Bounds on the magnetization curve of the spin-1/2 Heisenberg antiferromagnet on a 1/3-depleted simple cubic lattice, J = (1, 1, 1)

Spins 1/2 sit on an infinite simple cubic lattice with 1/3 of its sites removed. Its 3D cell has four sites (A, B1, B2, C), and B1(−1,0,0) is B1 shifted by (−1,0,0) cells. Each cell's seven bonds form three symmetry classes:
class 1, J₁ = 1: A–B1, A–B1(−1,0,0), A–B2, A–B2(−1,0,0) (making one-dimensional strands)
class 2, J₂ = 1: B1–B2(0,−1,0) (making dimers)
class 3, J₃ = 1: B1–C, B2–C(0,0,1) (making three-site paths)
H = Σ J Sᵢ·Sⱼ − h Σ Sᶻᵢ counts each bond once, with ħ = 1. Bound the ground-state energy per site e at every h ≥ 0, and the field h* at which all spins become polarized.

Decimal bounds and ranges are rounded outwards (lower ends down, upper ends up). Gaps and the trial energy's size come from the rounded bounds.

Let c₁, c₂, c₃ be the mean of ⟨S·S⟩ over each class, and m that of ⟨Sᶻ⟩, which by site letter is m = (1/4)m(A) + (1/2)m(B) + (1/4)m(C). Then e = c₁ + (1/4)c₂ + (1/2)c₃ − hm. A piece with total spin T has Tᶻ ≤ T, so any rising line under its levels, plotted against T, is an operator inequality in Tᶻ. Averaged over the piece's symmetry copies, it holds for these means in any state. S₁, S₂, … are a piece's spins as listed, and a sum of spins shares its letter with its quantum number.

The bond A–B1 has levels −3/4, 1/4 at T = 0, 1, so c₁ ≥ max[−3/4, m(A) + m(B) − 3/4].
The bond B1–B2(0,−1,0) likewise gives c₂ ≥ max[−3/4, 2m(B) − 3/4].
The bond B1–C likewise gives c₃ ≥ max[−3/4, m(B) + m(C) − 3/4].
(a) On the four-arm star {B1, A, C, A(1,0,0), B2(0,−1,0)}, K = S₂+S₃+S₄+S₅ and T = S₁+K give S₁·K = (1/2)T(T+1) − (1/2)K(K+1) − 3/8. Its lowest level for each T is −1, −3/2, 1 at T = 1/2, 3/2, 5/2, and Tᶻ averages to 2m(A) + 2m(B) + m(C). So
  2c₁ + c₂ + c₃ ≥ max[−3/2, 5m(A) + 5m(B) + (5/2)m(C) − 21/4].
(b) On the square {A, A(1,0,0), B1, B2} (opposite corners first), K = S₁+S₂, L = S₃+S₄ and T = K+L give K·L = (1/2)T(T+1) − (1/2)L(L+1) − (1/2)K(K+1). Its lowest level for each T is −2, −1, 1 at T = 0, 1, 2, and Tᶻ averages to 2m(A) + 2m(B). So
  4c₁ ≥ max[−2, 2m(A) + 2m(B) − 2, 4m(A) + 4m(B) − 3].
(c) On the three-arm star {B1, A, C, A(1,0,0)}, K = S₂+S₃+S₄ and T = S₁+K give S₁·K = (1/2)T(T+1) − (1/2)K(K+1) − 3/8. Its lowest level for each T is −3/4, −5/4, 3/4 at T = 0, 1, 2, and Tᶻ averages to 2m(A) + m(B) + m(C). So
  2c₁ + c₃ ≥ max[−5/4, 4m(A) + 2m(B) + 2m(C) − 13/4].

Minimizing e under these, with c₁ ≤ 1/4, c₂ ≤ 1/4, c₃ ≤ 1/4, |m(A)| ≤ 1/2, |m(B)| ≤ 1/2 and |m(C)| ≤ 1/2, gives a broken line:
h | optimal c₁, c₂, c₃ | optimal m(A), m(B), m(C) | e ≥
0 to 1 | −1/2, −1/4, −1/4 | −1/4, 1/4, 1/4 | −11/16 − (1/8)h
1 to 3 | −5/16, −2/3, −5/24 | 1/3, 1/24, 1/2 | −7/12 − (11/48)h
3 to 4 | −1/4, −5/12, −1/12 | 1/3, 1/6, 1/2 | −19/48 − (7/24)h
above 4 | 1/4, 1/4, 1/4 | 1/2, 1/2, 1/2 | 7/16 − (1/2)h
As e is concave in h, and its slope is at least −1/2, only the corners need proof, each by a positive combination of the inequalities:
  h = 0: e = (1/4)(2c₁ + c₂ + c₃) + (1/4)(2c₁ + c₃) ≥ −3/8 − 5/16 = −11/16
  h = 1: e = (1/4)(c₃ − m(B) − m(C)) + (1/4)(2c₁ + c₂ + c₃) + (1/4)(2c₁ − m(A) − m(B)) ≥ −3/16 − 3/8 − 1/4 = −13/16
  h = 3: e = (1/6)(−m(C)) + (1/4)(c₂ − 2m(B)) + (5/12)(c₃ − m(B) − m(C)) + (5/12)(2c₁ − m(A) − m(B)) + (1/12)(2c₁ + c₃ − 4m(A) − 2m(B) − 2m(C)) ≥ −1/12 − 3/16 − 5/16 − 5/12 − 13/48 = −61/48
  h = 4: e = (1/2)(−m(C)) + (c₁ − m(A) − m(B)) + (1/4)(c₂ − 2m(B)) + (1/2)(c₃ − m(B) − m(C)) ≥ −1/4 − 3/4 − 3/16 − 3/8 = −25/16

Trial states give upper bounds. In the cone state the spins have azimuth 0° at A, 180° at B1, 180° at B2, 0° at C, advancing by 0°, 180° and 0° per cell along the axes, and one polar angle θ. So e ≤ −(7/16) sin²θ + (7/16) cos²θ − (1/2)h cos θ, which is least at cos θ = (2/7)h, up to 1.
State 1 has all spins up: c₁ = 1/4, c₂ = 1/4, c₃ = 1/4 and m = 1/2, so e ≤ 7/16 − (1/2)h.

The pieces are added one at a time below. Gaps are relative to 0.437, the size of the trial energy at h = 0. The last column is what the inequalities allow once e is at most the trial energy, before that is rounded.
h | e ≥ from bonds | with (a) | with (b) | with (c) | e ≤ | gap | m over its saturated value
0 | −1.313 | −0.813 | −0.813 | −0.688 | −0.437 (cone) | 57% | ≤ 0.56
1 | −1.313 | −0.938 | −0.813 | −0.813 | −0.508 (cone) | 70% | ≤ 0.71
2 | −1.313 | −1.146 | −1.063 | −1.042 | −0.723 (cone) | 73% | 0.03 to 0.84
3 | −1.438 | −1.355 | −1.313 | −1.271 | −1.080 (cone) | 44% | 0.26 to 0.97

Above h = 4 the lower bound equals the polarized state's energy, so h* ≤ 4. The cone is lower than that state up to h = 7/2. Small tilts εu, with u = 7, −6, −6, 2 on A, B1, B2, C and reversed with each step along the second axis, do better. As Σ(uᵢ − uⱼ)² is 676, 144 and 128 by class, they change a cell's energy by ε²/2 times hΣSᵢuᵢ² − ΣJSᵢSⱼ(uᵢ − uⱼ)² = (125/2)h − 237, which is negative for h < 474/125. So 3.792 ≤ h* ≤ 4.000.